Smearing bounds for a quantum plasma of two species

Point charges Z fill space on a rigid background of charge density −3/(4πr_s³), with Coulomb forces, in Hartree units. We bound the ground-state energy per particle, ε, at r_s = 0.08, 0.5, 1 and 6.

Species | Fixed share | Z | Mass | Statistics
A | 0.2 | 2 | 1 | Bose
B | 0.8 | 4 | 5 | Fermi, one flavour

Bounds are rounded outwards (lower ones down, upper ones up), and each species' trial energy is rounded up. Gaps come from the printed numbers.

Following Lieb and Narnhofer, smear each charge over a radius R, with a share Q(y) of it within yR. By Newton's theorem that lowers the repulsion, and with the self-energies Z²α/R added the electrostatic energy is positive. Here α = (1 + ∫₀¹Q²/y² dy)/2. The background costs ZβR²/(2r_s³) more, with β = ∫₀¹y² dQ. The best R = r_s∛(Zα/β) bounds the potential energy by −cZ^(5/3)/r_s, where c = (3/2)∛(α²β).

(a) The density ∝ y²(1 + 2y²)(1 − y²) has Q = (63/38)y⁵ + (45/38)y⁷ − (35/19)y⁹, so Q²/y² = (3969/1444)y⁸ + (2835/722)y¹⁰ − (6795/1444)y¹² − (1575/361)y¹⁴ + (1225/361)y¹⁶. Then 2α = 1 + 441/1444 + 2835/7942 − 6795/18772 − 105/361 + 1225/6137 = 1061130/877591, and β = 45/38 + 35/38 − 315/209 = 125/209. So ∛(α/β) = 1.004 and c ≤ 0.9037.

(b) The density ∝ (1 + 4y²)(1 − y⁵)/y² has Q = (3/5)y + (4/5)y³ − (1/10)y⁶ − (3/10)y⁸, so Q²/y² = 9/25 + (24/25)y² + (16/25)y⁴ − (3/25)y⁵ − (13/25)y⁷ − (12/25)y⁹ + (1/100)y¹⁰ + (3/50)y¹² + (9/100)y¹⁴. Then 2α = 1 + 9/25 + 8/25 + 16/125 − 1/50 − 13/200 − 6/125 + 1/1100 + 3/650 + 3/500 = 241173/143000, and β = 1/5 + 12/25 − 3/40 − 6/25 = 73/200. So ∛(α/β) = 1.322 and c ≤ 0.9569.

(c) The density ∝ y³(1 + 4y)(1 − y⁴) has Q = (385/634)y⁶ + (660/317)y⁷ − (231/634)y¹⁰ − (420/317)y¹¹, so Q²/y² = (148225/401956)y¹⁰ + (254100/100489)y¹¹ + (435600/100489)y¹² − (88935/200978)y¹⁴ − (314160/100489)y¹⁵ − (554400/100489)y¹⁶ + (53361/401956)y¹⁸ + (97020/100489)y¹⁹ + (176400/100489)y²⁰. Then 2α = 1 + 13475/401956 + 21175/100489 + 435600/1306357 − 5929/200978 − 19635/100489 − 554400/1708313 + 53361/7637164 + 4851/100489 + 8400/100489 = 492468361/421953311, and β = 1155/2536 + 1540/951 − 385/1268 − 4620/4121 = 64295/98904. So ∛(α/β) = 0.9647 and c ≤ 0.9075.

The uniform ball has α = β = 3/5 and c = 9/10, the best of these. Here ⟨Z^(5/3)⟩ = 0.2 × 3.1748 + 0.8 × 10.079 = 8.6982, which one radius for all would raise to ∛(⟨Z²⟩²⟨Z⟩) = ∛(13.6² × 3.6) = 8.7323. Ideal Fermi seas bound the kinetic energy by (0.8 × 0.12870)/r_s² = 0.10296/r_s². From above, fermions take the best of a Fermi sea and a polarized determinant of Gaussians on a bcc lattice while bosons take a Bogoliubov state or a bcc crystal of Gaussians. The species are either mixed but independent, or apart in neutral domains, and the table has each one's energy per particle.

r_s | 0.08 | 0.5 | 1 | 6
ε ≥, uniform balls of one radius | −82.16 | −15.31 | −7.757 | −1.307
ε ≥, (a) | −82.17 | −15.31 | −7.758 | −1.308
ε ≥, (b) | −87.96 | −16.24 | −8.221 | −1.385
ε ≥, (c) | −82.59 | −15.38 | −7.791 | −1.313
ε ≥, uniform balls with R ∝ ∛Z | −81.77 | −15.25 | −7.726 | −1.302
A mixed | −5.48 (Bogoliubov) | −1.02 (Bogoliubov) | −0.667 (crystal) | −0.179 (crystal)
B mixed | −53.10 (crystal) | −13.78 (crystal) | −7.417 (crystal) | −1.361 (crystal)
ε ≤, mixed | −43.57 | −11.22 | −6.067 | −1.124
A apart | −10.33 (Bogoliubov) | −2.03 (Bogoliubov) | −1.061 (Bogoliubov) | −0.329 (crystal)
B apart | −54.08 (crystal) | −14.26 (crystal) | −7.688 (crystal) | −1.413 (crystal)
ε ≤, apart | −45.33 | −11.81 | −6.362 | −1.196
best gap/(0.9⟨Z^(5/3)⟩/r_s) | 37% | 22% | 17% | 8.1%